Bound states of a waveguide link with two leads

· · · · ← A · ·
· · · · · B · ·
· C D E · F G ·
· H I J K L M N
O P Q · R · · ·
· · · · S → · ·

A to S are unit squares. Each arrow continues its row or column to infinity. With hard walls, bound the eigenvalues λₙ of −∇² below the continuum.

Bounds are rounded outwards (lower ones down, upper ones up). Gaps and binding energies come from the printed numbers.

The leads are 1 wide, so the continuum's edge is π² = 9.869604. Hersch's method gives each shared border its own number p, and adds p∫ψ² over that border to the energy on one side and −p∫ψ² on the other, which changes nothing in total. Each piece then separates into intervals with these Robin coefficients at their ends (∞ at walls), and λ₁ is at least the lowest piece's level. The table gives each interval's two coefficients and its ground state, with rounded constants and coordinates measured within the piece, and adds up the exact levels, each rounded down.

piece | x ends: ground state | y ends: ground state | level ≥
A | (2.71, ∞): sin(2.41(1−x)) | (−1.91, ∞): sinh(1.81(1−y)) | 5.82 − 3.28 = 2.54
B | (∞, ∞): sin(πx) | (−2.7, 1.91): cosh(2.70(1−y) + 0.88) | 9.86 − 7.32 = 2.54
C | (∞, −0.54): sin(1.12x) | (−0.54, ∞): sin(1.12(1−y)) | 1.25 + 1.25 = 2.50
D | (0.54, 0.51): cos(0.982x − 0.50) | (−0.42, ∞): sin(1.25(1−y)) | 0.96 + 1.55 = 2.51
E | (−0.51, ∞): sin(1.15(1−x)) | (−0.57, ∞): sin(1.09(1−y)) | 1.33 + 1.18 = 2.51
F | (∞, 1.06): sin(2.05x) | (−1.36, 2.7): sinh(1.29(1−y) + 0.52) | 4.19 − 1.67 = 2.52
G | (−1.06, ∞): sinh(0.427(1−x)) | (0.13, ∞): sin(1.65(1−y)) | −0.19 + 2.72 = 2.53
H | (∞, −0.37): sin(1.29x) | (0.38, 0.54): cos(0.921y − 0.39) | 1.66 + 0.84 = 2.50
I | (0.37, 1.07): cos(1.10x − 0.33) | (1.16, 0.42): cos(1.14y − 0.79) | 1.20 + 1.30 = 2.50
J | (−1.07, 1.8): sinh(0.987(1−x) + 0.62) | (∞, 0.57): sin(1.87y) | −0.98 + 3.48 = 2.50
K | (−1.8, 1.36): cosh(1.81(1−x) + 0.97) | (2.7, ∞): sin(2.41(1−y)) | −3.29 + 5.81 = 2.52
L | (−1.36, 0.58): cosh(1.43(1−x) + 0.43) | (∞, 1.36): sin(2.14y) | −2.04 + 4.56 = 2.52
M | (−0.58, 2.73): sin(0.572(1−x) + 0.21) | (∞, −0.13): sin(1.48y) | 0.32 + 2.20 = 2.52
N | (−2.73, ∞): sinh(2.71(1−x)) | (∞, ∞): sin(πy) | −7.33 + 9.86 = 2.53
O | (∞, −2.73): sinh(2.71x) | (∞, ∞): sin(πy) | −7.33 + 9.86 = 2.53
P | (2.73, −0.3): sin(0.930x + 0.33) | (∞, −0.38): sin(1.28y) | 0.86 + 1.64 = 2.50
Q | (0.3, ∞): sin(1.74(1−x)) | (∞, −1.16): sinh(0.704y) | 3.03 − 0.50 = 2.53
R | (∞, ∞): sin(πx) | (1.91, −2.7): cosh(2.70y + 0.88) | 9.86 − 7.32 = 2.54
S | (∞, 2.71): sin(2.41x) | (∞, −1.91): sinh(1.81y) | 5.82 − 3.28 = 2.54

The leads at A and S, with p = −2.71, have π² − 2.71² ≥ 2.52. So λ₁ ≥ 2.50.

Cutting off a lead 1.5 widths down with a Robin wall of coefficient κ leaves a tail that costs at least its threshold minus κ². So λₙ is at least the smaller of that and the cut region's n-th level, which finite elements bound by Lehmann–Goerisch. The same functions, with tails that decay at the rate κ, give upper bounds. Binding is the edge minus the upper bound.

n | κ | lower | upper | binding/edge | gap/binding
1 | 2.683 | 2.66580 | 2.66581 | 73.0% | 0.00014%
2 | 2.36 | 4.29590 | 4.29596 | 56.5% | 0.0011%
3 | 2.145 | 5.26388 | 5.26392 | 46.7% | 0.00087%
4 | 1.745 | 6.82045 | 6.82054 | 30.9% | 0.0030%
5 | 1.378 | 7.96726 | 7.96757 | 19.3% | 0.016%
6 | 0.9235 | 9.01620 | 9.01638 | 8.64% | 0.021%
7 | 0.712 | 9.36212 | 9.36238 | 5.14% | 0.051%
8 | 0.4693 | 9.64888 | 9.64920 | 2.23% | 0.15%
9 | 0.3837 | 9.72196 | 9.72227 | 1.49% | 0.21%

Neumann cuts at the arrows' tails leave level 10 at or above 10.64, so exactly nine levels lie below the edge. The maps give the trial probabilities in percent (uncertified), with the sign of ψ, or ± where both signs matter.

n = 1, with under 1% in the leads:
 ·  ·  ·  ·  · <1  ·  ·
 ·  ·  ·  ·  · <1  ·  ·
 ·  6 17  5  · <1 <1  ·
 · 17 36  7 <1 <1 <1 <1
<1  6  6  · <1  ·  ·  ·
 ·  ·  ·  · <1  ·  ·  ·

n = 2, with under 1% in the leads:
  ·   ·   ·   ·   ·  <1   ·   ·
  ·   ·   ·   ·   ·  +1   ·   ·
  ·  <1  <1  <1   · +26 +21   ·
  ·  <1  <1  <1  +1 +26 +24  +1
 <1  <1  <1   ·  <1   ·   ·   ·
  ·   ·   ·   ·  <1   ·   ·   ·

n = 3, with under 1% in the leads:
  ·   ·   ·   ·   ·  <1   ·   ·
  ·   ·   ·   ·   ·  <1   ·   ·
  ·  <1 −12 −15   ·  <1  <1   ·
  · +14 ±10 −17  −2  <1  <1  <1
 +1 +19 +10   ·  <1   ·   ·   ·
  ·   ·   ·   ·  <1   ·   ·   ·

n = 4, with under 1% in the leads:
  ·   ·   ·   ·   ·  <1   ·   ·
  ·   ·   ·   ·   ·  <1   ·   ·
  · +21 +14  −4   ·  <1  <1   ·
  ·  ±9  ±8 −15  −8  −1  <1  <1
 −1  −9  −9   ·  −1   ·   ·   ·
  ·   ·   ·   ·  <1   ·   ·   ·

n = 5, with 1% in the leads:
  ·   ·   ·   ·   ·  <1   ·   ·
  ·   ·   ·   ·   ·  <1   ·   ·
  ·  +5  ±2  −2   ·  ±1  −3   ·
  ·  +4  ±3  ±4 +43 +10  −3  <1
 <1  <1  −1   · +15   ·   ·   ·
  ·   ·   ·   ·  +3   ·   ·   ·

n = 6, with 16% in the leads:
  ·   ·   ·   ·   · +30   ·   ·
  ·   ·   ·   ·   · +23   ·   ·
  ·  <1  <1  <1   · +14  ±2   ·
  ·  <1  <1  <1  <1  ±1 −12  −2
 <1  <1  <1   ·  <1   ·   ·   ·
  ·   ·   ·   ·  <1   ·   ·   ·

n = 7, with 34% in the leads:
  ·   ·   ·   ·   ·  +1   ·   ·
  ·   ·   ·   ·   ·  <1   ·   ·
  ·  <1  <1  <1   ·  −1  +1   ·
  ·  <1  +1  −1  −2  −3  +2  +1
 <1  <1  <1   · +11   ·   ·   ·
  ·   ·   ·   · +42   ·   ·   ·

n = 8, with 12% in the leads:
  ·   ·   ·   ·   ·  +8   ·   ·
  ·   ·   ·   ·   ·  ±2   ·   ·
  ·  +2  +2  +4   · −10  ±2   ·
  ·  +3 −13  ±2  ±1  ±2 +14  +4
 +4 +12  −3   ·  <1   ·   ·   ·
  ·   ·   ·   ·  <1   ·   ·   ·

n = 9, with 13% in the leads:
  ·   ·   ·   ·   ·  −6   ·   ·
  ·   ·   ·   ·   ·  ±2   ·   ·
  ·  +1  +5  +7   ·  +9  ±1   ·
  ·  ±2 −14  ±1  −1  ±1  −9  −2
 +5 +17  −3   ·  <1   ·   ·   ·
  ·   ·   ·   ·  +1   ·   ·   ·